Slicing a valley into transverse oscillators

(a) A particle in two dimensions has H = −∇² + V with V = 2x⁴ + x² + (x⁴ + 1/2)²y² (ħ²/2m = 1). E₀ is its lowest energy. Bound E₀ from below by solving for y at fixed x, and from above by a trial state.
(b) As in (a), with V = 2x⁴ + 3x² + (x⁴ + 1/2)²y².

Bounds are rounded outwards (lower ones down, upper ones up). Gaps and percentages come from the rounded numbers as printed.

(a) At fixed x the y oscillator has energy at least x⁴ + 1/2. So E₀ is at least the lowest level of a particle on the line, for which now V = 3x⁴ + x² + 1/2. Its ground state is even, so work on x > 0. For real W(x), integrating ‖ψ′ + Wψ‖² by parts gives H = A†A + U, with A = d/dx + W and U = V + W′ − W² (W(0) = 0 leaves no boundary term). As A†A ≥ 0, E₀ ≥ inf U, and a number lies under U if the difference can be written with no negative term.

With W = ax, U = 3x⁴ + (1 − a²)x² + a + 1/2, and inf U is largest near a = 1.67. For W = 3x/2,
  W′ = 3/2 and W² = 9x²/4
  U = 3x⁴ − 5x²/4 + 2
  U − 28/15 = 3x⁴ − 5x²/4 + 2/15 = 3(x² − 5/24)² + 1/320 ≥ 0
so E₀ ≥ 28/15 > 1.86.

With W = bx² + ax, U = (3 − b²)x⁴ − 2abx³ + (1 − a²)x² + 2bx + a + 1/2, and inf U is largest near a = 1.62 and b = 0.530. For W = 3x²/5 + 8x/5,
  W′ = 6x/5 + 8/5 and W² = 9x⁴/25 + 48x³/25 + 64x²/25
  U = 66x⁴/25 − 48x³/25 − 39x²/25 + 6x/5 + 21/10
  U − 21/10 = 66x⁴/25 − 48x³/25 − 39x²/25 + 6x/5 = x(x − 3/4)²(66x/25 + 51/25) + 3x²/200 + 21x/400 ≥ 0
so E₀ ≥ 21/10 = 2.1.

Upper bound, in the plane. Under ψ², let x and y be independent Gaussians with variances α and β, and means 0. The Gaussian has ⟨H⟩ = 1/(4α) + 1/(4β) + 6α² + α + β(105α⁴ + 3α² + 1/4), and α = 1/5 and β = 3/5 give E₀ ≤ 5/4 + 5/12 + 11/25 + 807/2500 = 18221/7500 < 2.43.

So 2.10 ≤ E₀ ≤ 2.43, a gap of 14% of the zero-point energy. Numerically (uncertified) E₀ ≈ 2.324. On the same scale the lower bounds 1.86 and 2.10 miss it by 20% and 9.6%, and the upper by 4.6%. The problem on the line has its level near 2.270, so slicing causes 24% of the best lower bound's miss.

(b) At fixed x the y oscillator has energy at least x⁴ + 1/2. So E₀ is at least the lowest level of a particle on the line, for which now V = 3x⁴ + 3x² + 1/2.

With W = ax, U = 3x⁴ + (3 − a²)x² + a + 1/2, and inf U is largest near a = 2.10. For W = 2x,
  W′ = 2 and W² = 4x²
  U = 3x⁴ − x² + 5/2
  U − 29/12 = 3x⁴ − x² + 1/12 = 3(x² − 1/6)² ≥ 0
so E₀ ≥ 29/12 > 2.416.

With W = bx² + ax, U = (3 − b²)x⁴ − 2abx³ + (3 − a²)x² + 2bx + a + 1/2, and inf U is largest near a = 2.08 and b = 0.415. For W = 2x²/5 + 21x/10,
  W′ = 4x/5 + 21/10 and W² = 4x⁴/25 + 42x³/25 + 441x²/100
  U = 71x⁴/25 − 42x³/25 − 141x²/100 + 4x/5 + 13/5
  U − 622/243 = (x − 2/3)²(71x²/25 + 373x/180 + 49/540) + 31x³/900 ≥ 0
so E₀ ≥ 622/243 > 2.559.

Upper bound, in the plane. The Gaussian has ⟨H⟩ = 1/(4α) + 1/(4β) + 6α² + 3α + β(105α⁴ + 3α² + 1/4), and α = 1/6 and β = 5/6 give E₀ ≤ 3/2 + 3/10 + 2/3 + 895/2592 = 36443/12960 < 2.812.

So 2.559 ≤ E₀ ≤ 2.812, a gap of 9.2% of the zero-point energy. Numerically (uncertified) E₀ ≈ 2.7377. On the same scale the lower bounds 2.416 and 2.559 miss it by 12% and 6.5%, and the upper by 2.7%. The problem on the line has its level near 2.6971, so slicing causes 23% of the best lower bound's miss.